Driven two-mode Jaynes–Cummings model with a Stark term: fifth level of a sector

A doublet (σz = ±1, σ₊ = σ₋† = |↑⟩⟨↓|) couples to untruncated oscillators a and b. In units of a's quantum,
H = a†a + b†b + σz − 0.25σz a†a + 0.3(abσ₊ + a†b†σ₋) + (σ₊ + σ₋).
Enclose the fifth-lowest eigenvalue E among the states that H connects to |0,0,↓⟩ (no quanta in a, none in b).

Bounds are rounded outwards (lower ones down, upper ones up). Gaps come from the printed numbers.

abσ₊ annihilates |0,0,↓⟩, and σ₊ and a†b†σ₋ alternately generate |0,0,↓⟩, |0,0,↑⟩, |1,1,↓⟩, |1,1,↑⟩, |2,2,↓⟩, …. In this chain d(n) = ⟨n|H|n⟩ and β(n) = ⟨n−1|H|n⟩², counting sites from 0.
|j,j,↓⟩: d(2j) = j + j − 1 + 0.25j = 2.25j − 1, β(2j) = 0.09j².
|j,j,↑⟩: d(2j+1) = j + j + 1 − 0.25j = 1.75j + 1, β(2j+1) = 1.
Thus d = −1, 1, 1.25, 2.75, 3.5, 4.5, 5.75, 6.25, … and β = 0, 1, 0.09, 1, 0.36, 1, 0.81, 1, ….

For any weight q > 0, a link can lower the energy by at most qψ(n)² + (β/q)ψ(n−1)², by a completed square. So H ≥ diag R, with R(n) = d(n) − q(n) − β(n+1)/q(n+1) and q(0) = 0. For the tail, q(2j) = 0.5j and q(2j+1) = 2 give
R(2j) = 2.25j − 1 − 0.5j − 0.5 = 1.75j − 1.5,
R(2j+1) = 1.75j + 1 − 2 − 0.18(j+1) = 1.57j − 1.18.
Beyond site 8, R(n) ≥ R(9) = 5.1 ≥ x = 3.446, so there the pivots of H − x, eliminated inwards by p(n) = d(n) − x − β(n+1)/p(n+1), are at least q(n). From q(9) = 2, rounding down:
p(8): 4.554 − 1/2 → 4.054
p(7): 2.804 − 1.44/4.054 → 2.448
p(6): 2.304 − 1/2.448 → 1.895
p(5): 1.054 − 0.81/1.895 → 0.626
p(4): 0.054 − 1/0.626 → −1.544
p(3): −0.696 + 0.36/1.544 → −0.463
p(2): −2.196 + 1/0.463 → −0.037
p(1): −2.446 + 0.09/0.037 → −0.014
p(0): −4.446 + 1/0.014 → 66.982
With four negative pivots, Sylvester's law of inertia allows at most four levels below x, so E ≥ 3.446.

Cutting the chain after site 8 can only raise each level (Ritz). At x = 3.448, rounding up:
p(8): 4.552 → 4.552
p(7): 2.802 − 1.44/4.552 → 2.486
p(6): 2.302 − 1/2.486 → 1.9
p(5): 1.052 − 0.81/1.9 → 0.626
p(4): 0.052 − 1/0.626 → −1.545
p(3): −0.698 + 0.36/1.545 → −0.464
p(2): −2.198 + 1/0.464 → −0.042
p(1): −2.448 + 0.09/0.042 → −0.305
p(0): −4.448 + 1/0.305 → −1.169
Five are negative, so E < 3.448.

Likewise, with more digits and enough sites to converge, for levels 1 to 6:
level | uncoupled | lower | upper
1 | −1 | −1.4198 | −1.4197
2 | 1 | 0.6469 | 0.6470
3 | 1.25 | 1.4796 | 1.4797
4 | 2.75 | 2.5482 | 2.5483
5 | 3.5 | 3.4469 | 3.4470
6 | 4.5 | 4.4573 | 4.4574
Levels 2 and 3 stay at least 0.832 apart.

Levels 4 to 6 have the mean spacing D ≈ 0.955. Each row is a separate certificate, whose pivots keep more digits than the worked ones.
last site kept | lower (pivots) | upper (chain cut there) | gap/D | time
4 | 1.96 (tail) | 3.95 | 2.1 | 3 ms
5 | 3.42 | 3.54 | 0.13 | 2 ms
6 | 3.442 | 3.463 | 0.022 | 2 ms
8 | 3.44677 | 3.44708 | 3.2e-4 | 3 ms
9 | 3.446925 | 3.446958 | 3.5e-5 | 3 ms
11 | 3.446946984 | 3.446947041 | 6.0e-8 | 4 ms
(tail): set by the least R further out.

The uncertified eigenvector's largest weights are 54% on |1,1,↑⟩, 21% on |2,2,↑⟩ and 12% on |1,1,↓⟩, with ⟨a†a⟩ ≈ 1.40, ⟨b†b⟩ ≈ 1.40 and ⟨σz⟩ ≈ 0.511.